Closing an energy window from both sides: 6 electrons in 6 orbitals of carbonyl ylide with its C3–H7 bond stretched to 2.00 Å

Carbonyl ylide (C₂H₄O, SMILES C=[O+][CH2-], with its heavy atoms numbered from the left), with its C3–H7 bond stretched from 1.07 to 2.00 Å. Bond lengths in Å: C1–O, O–C3 1.29; C3–H6 1.08. We keep 6 electrons in 6 localized RHF/6-31G orbitals, and freeze the other 18. Filled in the mean field: 1 = σ(C3–H6), 2 = σ(C3–H7), 3 = p(C1) − p(C3). Empty: 4 = π*(C1–O–C3), 5 = σ*(C3–H7), 6 = σ*(C3–H6).

H = Σ h_pq E_pq + ½ Σ (pq|rs)(E_pq E_rs − δ_qr E_ps), where E_pq = a_p†a_q + b_p†b_q, and a and b annihilate up and down electrons. Our bounds are for this finite model, defined by these rounded integrals, with h_pq = h_qp, (pq|rs) = (qp|rs) = (rs|pq) and all others zero. Repulsion integrals under 10 were replaced by their mean field. All energies are in millihartree.
h11 = −2780, h22 = −2069, h33 = −1822, h44 = −1701, h55 = −1904, h66 = −1793, h12 = −54, h15 = −18, h16 = −240, h25 = −384, h26 = −33, h34 = 419, h56 = −55
(11|11) = 692, (11|22) = 336, (11|33) = 345, (11|44) = 347, (11|55) = 357, (11|66) = 639, (22|22) = 473, (22|33) = 268, (22|44) = 272, (22|55) = 481, (22|66) = 325, (33|33) = 385, (33|44) = 387, (33|55) = 284, (33|66) = 328, (44|44) = 446, (44|55) = 296, (44|66) = 335, (55|55) = 522, (55|66) = 347, (66|66) = 645
(12|12) = 21, (13|13) = 29, (14|14) = 25, (15|15) = 22, (16|16) = 150, (23|23) = 14, (24|24) = 11, (25|25) = 169, (26|26) = 20, (34|34) = 139, (35|35) = 13, (36|36) = 14, (45|45) = 12, (46|46) = 13, (56|56) = 19
(11|12) = −23, (11|15) = −26, (11|16) = 26, (11|25) = 123, (11|26) = 39, (11|34) = −133, (22|12) = 30, (22|15) = 28, (22|16) = 57, (22|26) = −19, (22|34) = −96, (33|16) = 59, (33|25) = 85, (33|56) = −18, (44|16) = 63, (44|25) = 90, (44|56) = −24, (55|12) = 27, (55|15) = 25, (55|16) = 75, (55|26) = −23, (55|34) = −105, (66|12) = −26, (66|15) = −25, (66|16) = −14, (66|25) = 118, (66|26) = 39, (66|34) = −120, (66|56) = −11
(12|15) = 21, (12|16) = 26, (12|25) = 12, (12|34) = −12, (13|14) = −27, (13|23) = 11, (13|24) = −10, (13|36) = 17, (13|46) = −17, (14|23) = −11, (14|36) = −16, (14|46) = 16, (15|16) = 11, (15|56) = 10, (16|25) = 39, (16|26) = −24, (16|34) = −44, (16|56) = −20, (23|24) = −12, (23|35) = 13, (23|45) = −11, (24|35) = −11, (24|45) = 10, (25|34) = −48, (25|56) = −22, (26|56) = 13, (35|45) = −12, (36|46) = −14

We want a narrow window on the energy E of the lowest singlet. Is the lower bound or the trial state more at fault? The variational 2-RDM (two-electron reduced density matrix) lower bound, or bootstrap, is a semidefinite program. Its unknowns are the one- and two-body moments (expectation values), and it minimizes ⟨H⟩ under conditions that the true state meets. The moments that it finds, the minimizer, need not be those of any state. They can be taken real, and averaged over spin rotations and the changes of orbitals' signs that leave H unchanged. We start with the sum rules ⟨N⟩ = 6, ⟨E_pq N⟩ = 6⟨E_pq⟩ and ⟨S²⟩ = 0, and with ⟨O†O⟩ ≥ 0 for every O that removes two electrons (the P condition), adds two (Q) or moves one (G). At each step we try further conditions, going on to larger ones, up to a limit, if none gains much. We shortlist them by their results, and from that list keep the cheapest that gains at least two thirds as much as the best. We then try some larger trial states, and take the smallest that would gain more than that condition did. As if full CI were out of reach, we allow at most 148 coefficients.

For orbital 1, say, α1 = a1†a1, β1 = b1†b1, α1′ = 1 − α1, n1 = E11, m1 = 2 − n1, S1 is its spin, and z1, s1 and d1 project on zero, single and double occupation. A configuration lists the number of electrons in each orbital. The upper bound comes from a cheap configuration-interaction (CI) trial state, here CI in the configurations 222000, 202020, 220200, 022002, 211110 and 121101, at −8231.647. Its main configurations, with their weights rounded down, are 222000 84.1%, 220200 7.8%, 202020 5.8%, 211110 1.3%, 022002 0.49%, 121101 0.21%. We start from the minimizer's likeliest configuration, and add others, now and later, in order of their gains in perturbation theory. Numbers are computed in floating point unless they are called proved. Proved bounds are rounded outwards. Unproved energies and gains can be off by 1 in their last digit, as we round them so that they add up. Working uses the printed numbers, an expectation value given without working uses the unrounded moments, and a 0 may be a small number rounded.

Step 1. P, Q and G give −8256.478, which leaves a gap of 24.831. We show a few of the moments, rounded, in units of 10⁻⁴. We mostly pick ones that differ a lot from the trial state's, or that a test below depends on.
moment | meaning | trial state | minimizer
d4 | π*(C1–O–C3) doubly occupied | 784 | 1114
m3 | holes in orbital 3 | 1728 | 2628
n5 | electrons in σ*(C3–H7) | 1315 | 2090
z2 | σ(C3–H7) empty | 588 | 879
m3n4 | holes in orbital 3 times electrons in π*(C1–O–C3) | 3296 | 4688
S2·S4 | spin correlation of σ(C3–H7) and π*(C1–O–C3) | −25 | 32
E52² | a pair from σ(C3–H7) to σ*(C3–H7) | −4450 | −5492
Against the trial state, the minimizer changes the terms of H that move no electrons by +41.08. Among the others, it saves most on moving a pair from σ(C3–H7) to σ*(C3–H7) (−17.61), then a pair from orbital 3 to π*(C1–O–C3) (−13.72), then a pair from σ(C3–H6) to σ*(C3–H6) (−7.69).
With K = n4 + n5 + n6 electrons excited, ⟨K(K − 1)⟩/⟨K⟩ would be 1 for double excitations alone. It is 1.00 in the trial state and 1.43 in the minimizer, whose excitations come in larger bunches.

Erdahl's T1 condition is ⟨O†O + OO†⟩ ≥ 0 for any sum O of products of three annihilators. The three-body terms cancel. T2 is like T1, but for products of a creator followed by two annihilators. The negative eigenvalues of the whole T1 matrix, over spin orbitals, add up to −2351 in those units, with most weight on products of the orbitals 245 (16%), 234 (14%), 235 (7%) and 136 (7%). Those of T2 add up to −11116, led by 4†34 (6%), 2†24 (5%), 2†25 (5%) and 3†25 (5%).

To find the numbered tests, we scan thousands of simple inequalities at the minimizer, and pick a few that it breaks, favouring short ones with a large estimated gain.

(1) W = 3 S2·S3 − S2·S4 vanishes unless σ(C3–H7) has an unpaired electron. If only orbital 3 has one too, W ≥ −9/4, and if only 4 has, W ≥ −¼. If both have, W is ½ in the quartet and −½ ± ½√13 in the doublets. So, rounding down, W ≥ −(19/8) s2.
⟨(19/8) s2 + 3 S2·S3 − S2·S4⟩ = (19/8)(105) + 3(−111) − 32 ≈ −116, which is impossible. The trial state gives 57. Mixing in 116/173 ≈ 67% of the trial state would repair it, so alone it can close at most that much of the gap.

(2) X = m3 − n4, or 2 less the electrons in orbital 3 and π*(C1–O–C3), takes integer values, so X² ≥ X.
⟨X⟩ = ⟨m3 − n4⟩ = 2628 − 2370 = 258
⟨X²⟩ = ⟨m3 + n4 + 2 z3 + 2 d4 − 2 m3n4⟩ = 2628 + 2370 + 2(1122) + 2(1114) − 2(4688) = 94
⟨½X(X − 1)⟩ = ½(94) − ½(258) = −82, which is impossible. The trial state gives 0.

Braces limit O to some orbitals. Three sets in braces give the orbitals for each of O's three factors. Doublet or quartet limits O to that spin. We can ask that a few orbitals have a positive reduced density matrix, with only the electron numbers and spins that the other orbitals can complete. Its higher moments are new unknowns, shared with any other condition on those orbitals.
A condition's cost is its number of Lagrange multipliers: one for an equation or inequality, and r(r + 1)/2 for each spin block with r rows, which makes 2034 for P, Q and G. Its least eigenvalue is that of its matrix at the current minimizer, in the moments' units, with a row for each distinct product of operators. Its gain is the rise in the bound when we add it and solve again. A density matrix has a row for each allowed state. Higher moments are chosen to make the least eigenvalue as large as possible, even where kept conditions share them.
To search for good orbitals for a type of condition, we estimate the gains of many choices, solve with up to three of the most promising, and list the best. Other candidates may just take the orbitals of a numbered test. In all we solve with 12 conditions, and list 7.
condition | cost | least eigenvalue | gain
(1) alone | 1 | – | 0.104
(2) for every choice of orbitals | 15 | – | 0.346
density matrix of {3,4} | 15 | −12 | 0.569
quartet T2 on {1,2,3} | 45 | −42 | 0.370
doublet T2 on {2,5}†{2,3}{3,4} | 105 | −132 | 0.709
density matrix of {2,3,4} | 105 | −3.9 | 0.788
density matrix of {1,3,4} | 105 | −3.5 | 0.889
We keep the density matrix of {1,3,4}, and the gap falls to 23.942.

We can also lower the upper bound. The trial state has 8 coefficients, one for each spin-adapted configuration, and we try some with more.
trial state | coefficients | fall in energy
CI with no singly occupied orbital (DOCI) | 20 | 3.603
CI with at most two singly occupied orbitals | 110 | 7.424
multireference CISD (up to two electrons moved from 222000, 220200 or 202020) | 112 | 16.239
CISDT (up to three electrons moved from 222000) | 120 | 4.630
We move to CI with no singly occupied orbital (DOCI), at −8235.250, and the gap falls to 20.339.

Step 2. The unit is now 10⁻⁵.
moment | meaning | trial state | minimizer
z2 | σ(C3–H7) empty | 7807 | 8890
m3n5 | holes in orbital 3 times electrons in σ*(C3–H7) | 3352 | 9274
S4·S5 | spin correlation of π*(C1–O–C3) and σ*(C3–H7) | 0 | −866
E32E54 | electrons from σ(C3–H7) to orbital 3 and from π*(C1–O–C3) to σ*(C3–H7) | 0 | 17537
E42E53 | electrons from σ(C3–H7) to π*(C1–O–C3) and from orbital 3 to σ*(C3–H7) | 0 | 18517
⟨K(K − 1)⟩/⟨K⟩ is 1.44, against 1.20 in the trial state.

The negative eigenvalues of T1 add up to −20753, led by 245 (16%), 234 (14%), 235 (11%) and 345 (9%). Those of T2 add up to −106281, led by 4†34 (5%), 2†24 (5%), 2†25 (4%) and 2†23 (4%).

(3) This tests the amplitude for moving two electrons from σ(C3–H7) and π*(C1–O–C3) to orbital 3 and σ*(C3–H7) with the T2 operators u = b2†a2a5, v = b3†a3a5 and w = b3†a2a4, writing (u,v) for ⟨u†v + vu†⟩.
(u,u) = ⟨α2β2′α5 + α2′β2α5′⟩ = ⟨α2′ − α2′β2′ − α2′α5 + β2′α5⟩ = 9332 − 8890 − 9086 + 9087 = 443
(v,v) = ⟨α3β3′α5 + α3′β3α5′⟩ = ⟨α3′ − α3′β3′ − α3′α5 + β3′α5⟩ = 12460 − 11765 − 2403 + 2234 = 526
(w,w) = ⟨α2β3′α4 + α2′β3α4′⟩ = ⟨α2′ − α2′β3′ − α2′α4 + β3′α4⟩ = 9332 − 2343 − 2050 + 11787 = 16726
(u,v) = ⟨−a2†b3†b2a3⟩ = −503
(u,w) = ⟨−a5†b3†b2a4⟩ = −4758
(v,w) = ⟨a3†a5†a4a2⟩ = 4010
For O = 5u − 3v + 2w, (O,O) = 25(443) + 9(526) + 4(16726) − 30(−503) + 20(−4758) − 12(4010) = −45477, which is impossible. The trial state gives 68888.

(4) X = α4 + α5 + α6 − β4 − β6 takes integer values, so X(X − 1) ≥ 0.
⟨½X(X − 1)⟩ = ⟨β4 + β6 − α4β4 + α4α5 − β4α5 + α4α6 − β4α6 − α4β6 + β4β6 + α5α6 − α5β6 − α6β6⟩ = 11982 + 1164 − 11399 + 1783 − 2360 + 462 − 576 − 576 + 462 + 302 − 299 − 1012 = −67, which is impossible. The trial state gives 0.

We solve with 16 conditions, and list 9.
condition | cost | least eigenvalue | gain
(4) alone | 1 | – | 0.020
(3) with any coefficients | 6 | −1200 | 1.010
density matrix of {5,6} | 15 | −44 | 0.023
T1 on {1,5,6} | 37 | −126 | 0.159
quartet T2 on {1,2,3} | 45 | −297 | 0.113
(4) for every choice of orbitals | 60 | – | 0.020
density matrix of {2,3,4} | 105 | −22 | 0.163
T2 on {2,3}†{2,3}{4,5} | 172 | −1385 | 1.012
T2 on {2,5}†{2,5}{3,4} | 172 | −1983 | 1.465
We keep (3) with any coefficients, and the gap falls to 19.329.

trial state | coefficients | fall in energy
the same CI with 211110, 121101 and 112011 added | 26 | 8.506
CI with a fixed number of electrons in each group of orbitals (2 in {1,6}, 2 in {2,5}, 2 in {3,4}) | 37 | 9.237
CI with at most two singly occupied orbitals | 110 | 3.821
multireference CISD (up to two electrons moved from 222000, 220200 or 202020) | 112 | 12.636
We move to the same CI with 211110, 121101 and 112011 added, at −8243.756, and the gap falls to 10.823.

Step 3. The unit is now 10⁻⁴.
moment | meaning | trial state | minimizer
m2 | holes in σ(C3–H7) | 1629 | 1869
n5 | electrons in σ*(C3–H7) | 1631 | 1991
z1 | σ(C3–H6) empty | 63 | 102
E65 | an electron from σ*(C3–H7) to σ*(C3–H6) | 0 | 240
E31E64 | electrons from σ(C3–H6) to orbital 3 and from π*(C1–O–C3) to σ*(C3–H6) | 358 | 542
Against the trial state, the minimizer changes the terms of H that move no electrons by +18.84. Among the others, it saves most on moving an electron from σ*(C3–H7) to σ*(C3–H6) (−5.05), then two electrons from σ(C3–H7) and orbital 3 to π*(C1–O–C3) and σ*(C3–H7) (−4.79), then a pair from σ(C3–H6) to σ*(C3–H6) (−3.73).

The negative eigenvalues of T1 add up to −1860, led by 245 (11%), 234 (10%), 136 (9%) and 235 (7%). Those of T2 add up to −8184, led by 4†34 (4%), 3†25 (4%), 5†34 (4%) and 3†34 (3%).

(5) This tests the amplitude for moving two electrons from σ(C3–H6) and π*(C1–O–C3) to orbital 3 and σ*(C3–H6) with the T2 operators u = b1†a1a6, v = b2†a3a4 and w = b3†a1a4.
(u,u) = ⟨α1β1′α6 + α1′β1α6′⟩ = ⟨α1′ − α1′β1′ − α1′α6 + β1′α6⟩ = 114 − 102 − 108 + 103 = 7
(v,v) = ⟨β2′α3α4 + β2α3′α4′⟩ = ⟨α3′ − β2′α3′ + β2′α4 − α3′α4⟩ = 1261 − 216 + 152 − 1142 = 55
(w,w) = ⟨α1β3′α4 + α1′β3α4′⟩ = ⟨α1′ − α1′β3′ − α1′α4 + β3′α4⟩ = 114 − 53 − 51 + 1155 = 1165
(u,v) = 0
(u,w) = ⟨−a6†b3†b1a4⟩ = −135
(v,w) = ⟨−a3†b3†b2a1⟩ = 96
For O = 8u − v + w, (O,O) = 64(7) + 55 + 1165 − 16(0) + 16(−135) − 2(96) = −684, which is impossible. The trial state gives 419. So alone it can close at most 684/1103 ≈ 62% of the gap.

T2′ extends T2 by letting each of its two squares add its own single annihilators, on any of the same orbitals, to O.
We solve with 23 conditions, and list 9. From a long list like this one we also drop some at random, but never the best of all.
condition | cost | least eigenvalue | gain
(5) alone | 1 | – | 0.134
density matrix of {2,3,4} | 105 | −2.8 | 0.299
T2 on {2,5}†{2,5}{3,4} | 172 | −72 | 0.455
density matrices of {1,2,3}, {2,3,4} and {3,4,5} | 315 | −3.0 | 0.490
T2 on {1,2,3}†{1,3}{4,6} | 378 | −18 | 0.198
density matrices of {1,2,3}, {1,5,6}, {2,3,4} and {3,4,5} | 420 | −3.0 | 0.796
doublet T2 on {1,2,5,6}†{1,6}{3,4} | 528 | −40 | 0.782
T1 on {1,3,4,5,6} | 875 | −47 | 1.478
T2′ on {2,3,4,5}†{2,3,4}{2,3,4} | 1068 | −75 | 0.575
The last addition has raised the gain of the density matrix of {2,3,4} from 0.163 to 0.299. We keep T1 on {1,3,4,5,6}, and the gap falls to 9.345.

trial state | coefficients | fall in energy
the same CI with 202011, 112002 and 101121 added | 30 | 2.453
the same CI with 202011, 112002, 101121, 022011, 110211, 011112, 200211 and 212001 added | 37 | 3.591
multireference CISD (up to two electrons moved from 222000 or 220200) | 85 | 2.257
multireference CISD (up to two electrons moved from 222000, 220200 or 202020) | 112 | 4.130
We move to the same CI with 202011, 112002 and 101121 added, at −8246.209, and the gap falls to 6.892.

Step 4.
moment | meaning | trial state | minimizer
m3 | holes in orbital 3 | 2237 | 2452
n5 | electrons in σ*(C3–H7) | 1727 | 1948
z1 | σ(C3–H6) empty | 64 | 94
E21m3 | an electron from σ(C3–H6) to σ(C3–H7), times holes in orbital 3 | 0 | −148
E52E43 | electrons from σ(C3–H7) to σ*(C3–H7) and from orbital 3 to π*(C1–O–C3) | 793 | 1224

The negative eigenvalues of T1 add up to −1249, led by 245 (16%), 136 (12%), 235 (10%) and 345 (9%). Those of T2 add up to −5496, led by 4†34 (5%), 2†24 (4%), 2†23 (4%) and 2†25 (3%).

(6) This tests the amplitude for moving an electron from σ(C3–H6) to σ(C3–H7) with the T2 operators u = b1†a1a3 and v = b1†a2a3.
(u,u) = ⟨α1β1′α3 + α1′β1α3′⟩ = ⟨β1′ − α1′β1′ + α1′α3′ − β1′α3′⟩ = 111 − 94 + 28 − 44 = 1
(v,v) = ⟨β1′α2α3 + β1α2′α3′⟩ = ⟨β1′ − β1′α2′ − β1′α3′ + α2′α3′⟩ = 111 − 38 − 44 + 108 = 137
(u,v) = ⟨a2†a1β1′ − a2†a1α3′⟩ = 13 − (−42) = 55
For O = 4u − v, (O,O) = 16(1) + 137 − 8(55) = −287, which is impossible. The trial state gives 142.

We solve with 12 conditions, and list 6.
condition | cost | least eigenvalue | gain
(6) with any coefficients | 3 | −19 | 0.168
density matrix of {1,2,3} | 105 | −3.8 | 0.253
density matrices of {1,2,3}, {1,5,6}, {2,3,4} and {3,4,5} | 420 | −3.8 | 0.406
doublet T2 on {1,2,5,6}†{3,4}{1,2,6} | 1176 | −55 | 0.808
quartet T2 on {1,2,3,4,5} | 1275 | −59 | 1.300
T2 on {1,2,3,5}†{3,4}{2,3,4,5} | 1386 | −76 | 0.784
We keep quartet T2 on {1,2,3,4,5}, and the gap falls to 5.592.

trial state | coefficients | fall in energy
the same CI with 022011, 200211 and 110211 added | 34 | 0.881
the same CI with 022011, 200211, 110211, 011112, 110202, 112020, 102012 and 122010 added | 40 | 1.502
CISD (up to two electrons moved from 222000) | 55 | −10.369
multireference CISD (up to two electrons moved from 222000, 220200 or 202020) | 112 | 1.677
We move to the same CI with 022011, 200211, 110211, 011112, 110202, 112020, 102012 and 122010 added, at −8247.711, and the gap falls to 4.090.

Step 5.
moment | meaning | trial state | minimizer
m2 | holes in σ(C3–H7) | 1786 | 1889
n5 | electrons in σ*(C3–H7) | 1768 | 1880
m1n5 | holes in σ(C3–H6) times electrons in σ*(C3–H7) | 46 | 137
E65 | an electron from σ*(C3–H7) to σ*(C3–H6) | 175 | 239
E52E43 | electrons from σ(C3–H7) to σ*(C3–H7) and from orbital 3 to π*(C1–O–C3) | 832 | 1048
Against the trial state, the minimizer changes the terms of H that move no electrons by +6.72. Among the others, it saves most on moving two electrons from σ(C3–H7) and orbital 3 to π*(C1–O–C3) and σ*(C3–H7) (−2.47), then an electron from σ*(C3–H7) to σ*(C3–H6) (−1.43), then a pair from σ(C3–H7) to σ*(C3–H7) (−1.29).

The negative eigenvalues of T1 add up to −422, led by 136 (10%), 126 (10%), 146 (8%) and 245 (7%). Those of T2 add up to −2288, led by 4†34 (5%), 5†25 (4%), 5†16 (4%) and 3†34 (3%).

We solve with 10 conditions, and list 5.
condition | cost | least eigenvalue | gain
doublet T2 on {1,2,5,6}†{3,4}{1,2,6} | 1176 | −21 | 0.396
quartet T2 on {1,2,3,5,6} | 1275 | −17 | 0.227
density matrices of {1,2,5,6} and {2,3,4,5} | 1720 | −1.1 | 1.501
doublet T2 on {1,2,5,6}†{1,2,5}{1,2,5,6} | 1830 | −36 | 0.398
T2 on {1,2,5,6}†{1,2,5}{2,5,6} | 1896 | −30 | 0.326
We keep the density matrices of {1,2,5,6} and {2,3,4,5}, and the gap falls to 2.589.

trial state | coefficients | fall in energy
the same CI with 211101, 012021 and 111120 added | 45 | 0.281
the same CI with 211101, 012021, 111120, 102021, 020211, 122001, 112200 and 201120 added | 50 | 0.501
multireference CISD (up to two electrons moved from 222000, 220200 or 202020) | 112 | 0.175
The condition gained more, so the trial state stays.

Step 6.
moment | meaning | trial state | minimizer
n5 | electrons in σ*(C3–H7) | 1768 | 1850
S2·S3 | spin correlation of σ(C3–H7) and orbital 3 | −114 | −143
S4·S5 | spin correlation of π*(C1–O–C3) and σ*(C3–H7) | −114 | −140
E42E53 | electrons from σ(C3–H7) to π*(C1–O–C3) and from orbital 3 to σ*(C3–H7) | 1631 | 1766
E51E62 | electrons from σ(C3–H6) to σ*(C3–H7) and from σ(C3–H7) to σ*(C3–H6) | 317 | 454

The negative eigenvalues of T1 add up to −216, led by 136 (17%), 146 (14%), 245 (12%) and 235 (11%). Those of T2 add up to −1104, led by 4†34 (8%), 3†34 (5%), 1†14 (4%) and 4†16 (4%).

We solve with 14 conditions, and list 8.
condition | cost | least eigenvalue | gain
doublet T2 on {1,2,5,6}†{3,4}{3,4} | 136 | −13 | 0.051
T2 on {1,2,5,6}†{3,4}{3,4} | 146 | −13 | 0.051
density matrix of {1,3,4,6} | 860 | −0.22 | 0.363
quartet T2 on {1,2,3,5,6} | 1275 | −4.4 | 0.115
doublet T2 on {1,2,5,6}†{1,2,5}{1,2,5,6} | 1830 | 4.0 | 0.000
all of T1 | 2695 | −19 | 0.705
quartet T2 | 4095 | −14 | 0.549
T2 on {1,2,4,5,6}†{3,4,6}{1,3,4,5} | 6085 | −15 | 0.402
The last addition has cut the gain of doublet T2 on {1,2,5,6}†{1,2,5}{1,2,5,6} from 0.398 to 0.000. We keep all of T1, and the gap falls to 1.884.

trial state | coefficients | fall in energy
the same CI with 211101, 012021 and 111120 added | 45 | 0.281
the same CI with 211101, 012021, 111120, 102021, 020211, 122001, 112200 and 201120 added | 50 | 0.501
multireference CISD (up to two electrons moved from 222000, 220200 or 202020) | 112 | 0.175
The condition gained more, so the trial state stays.

We stop here, at our limit of six steps.

These six additions cost 6676. Leaving out each addition in turn would lose 0.006, 0.000, 0.000, 0.036, 0.717 and 0.705. So T1 on {1,3,4,5,6}, for one, could now be dropped. For comparison, with the last trial state, P, Q and G would leave 2.658 with all of T1 at a cost of 2695, or 1.229 with all of T2′ at a cost of 30201.

For the conditions that we kept, the Lagrange multipliers write H as a constant plus terms with nonnegative expectation values (a sum-of-squares certificate, too long to print). Rounding them and the trial state, checking in exact arithmetic and rounding the result outwards proves −8249.596 ≤ E ≤ −8247.710.
Evaluating the certificate in the trial state shows where the remaining gap is, rounded so as to add up: 0.034 in P, 0.056 in Q, 0.709 in G, 0.003 in the density matrix of {1,3,4}, 0.060 in quartet T2 on {1,2,3,4,5}, 0.464 in the density matrices of {1,2,5,6} and {2,3,4,5} and 0.558 in all of T1. The other conditions have under 0.001 each. Full CI, which is affordable here, gives −8248.483, so 0.772 of the gap is the trial state's own error.